Certified correlations of a spin-(1, ½) Heisenberg strip with two sites, one triangle and two squares per cell

Each cell n ∈ ℤ has spins aₙ and bₙ of lengths 1 and ½ (ħ = 1), and

H = Σₙ [aₙ·aₙ₊₁ + aₙ·bₙ₊₁ + bₙ·aₙ₊₂ + aₙ·aₙ₊₂].

Bound the mean of O = aₙ·bₙ, averaged over n, in every ground state, and then other correlations.

Bounds, including those on probabilities, are rounded outwards (lower ones down, upper ones up). Widths and probabilities come from the printed bounds.

The spectrum of O runs from −1 to 0.5. A matrix-product state of bond dimension χ = 48 has energy at most U = −2.5749 per cell. A ground state of H is a trial state for H + tΣₙO, so if that operator's energy is at least L(t), then t⟨O⟩ ≥ L(t) − U.

For t = 2, that operator is the sum of the translates of

K = 0.8 a₁·a₂ + 0.2 a₂·a₃ + a₁·b₂ + b₁·a₃ + a₁·a₃ + 1.4 a₁·b₁ + 0.6 a₂·b₂.

The lowest sectors of K begin at −3.37704 for total spin 0, −3.370 for 1 and −3.052 for 2. So ⟨O⟩ ≥ (−3.378 + 2.5749)/2 ≥ −0.402.

Averaged over translations, any state's density matrix on the consecutive sites b₁, a₂, b₂, a₃, b₃, a₄, b₄, a₅, b₅ (written b₁…b₅) has equal marginals on its first and last seven spins. Minimizing the energy over all such matrices, at round values of t picked with hindsight from the optimization below, gives:

t | L(t) | ⟨O⟩
−10 | −7.404 | ≤ 0.483
−5 | −4.955 | ≤ 0.477
−2 | −3.562 | ≤ 0.494
0.5 | −2.686 | ≥ −0.223
1 | −2.622 | ≥ −0.048
2 | −2.990 | ≥ −0.208

With t optimized for each side, and shown rounded, the interval closes as follows. Each row rests on separate certificates, which are not printed. At infinite t, H drops out, which leaves a bound on O alone, such as an end of its spectrum. Widths are fractions of the operator's spectral range.

best cluster tried of each length, by L(0) | L(0) | best t (lower, upper) | ⟨O⟩ | width | time
a₁…a₃ | −3.456 | 1.82, −∞ | −0.364 to 0.5 | 58% | 0.09 s
a₁…b₃ | −3.420 | 1.87, −∞ | −0.326 to 0.5 | 55% | 0.1 s
a₁…a₄ | −3.059 | 1.566, −17.3 | −0.164 to 0.498 | 44% | 0.3 s
a₁…b₄ | −2.907 | 1.372, −9.7 | −0.132 to 0.496 | 42% | 0.6 s
b₁…b₅ | −2.808 | 1.1543, −4.2 | −0.040 to 0.476 | 34% | 4 s

Without any U, b₁…b₅ allows −1 to 0.5; with U = −1.99999 (χ = 1), −0.448 to 0.5; with U = −2.19 (χ = 2), −0.327 to 0.5; with U = −2.4 (χ = 4), −0.180 to 0.499; with U = −2.502 (χ = 8), −0.101 to 0.490.

The same method bounds other means. The last two columns, from the density matrix that gives L(0) and from the trial state, are uncertified.

operator | spectral range | proved on b₁…b₅ | width | at L(0) | trial state
aₙ·aₙ₊₁ | 3 | −0.822 to −0.005 | 27% | −0.391 | −0.482
aₙ·bₙ₊₁ | 1.5 | −0.944 to −0.185 | 51% | −0.670 | −0.652
aₙ·aₙ₊₂ | 3 | −1.792 to −0.341 | 48% | −1.078 | −0.789
aₙ·bₙ | 1.5 | −0.040 to 0.476 | 34% | 0.285 | 0.264
bₙ·bₙ₊₁ | 1 | −0.261 to 0.093 | 35% | −0.099 | −0.104
bₙ·bₙ₊₂ | 1 | −0.439 to 0.054 | 49% | −0.224 | −0.157
aₙ·bₙ₊₂ | 1.5 | −0.575 to 0.414 | 66% | 0.004 | 0.102
aₙ·aₙ₊₃ | 3 | −0.039 to 1 | 35% | 0.816 | 0.752
bₙ·bₙ₊₃ | 1 | −0.122 to 0.25 | 37% | 0.200 | 0.194

These averages over n have consequences. The spins aₙ and bₙ₊₁ add up to ½ with mean probability 45.6 to 96.3%. The signs of ⟨aₙ·bₙ⟩, ⟨bₙ·bₙ₊₁⟩, ⟨bₙ·bₙ₊₂⟩, ⟨aₙ·bₙ₊₂⟩, ⟨aₙ·aₙ₊₃⟩ and ⟨bₙ·bₙ₊₃⟩ stay open.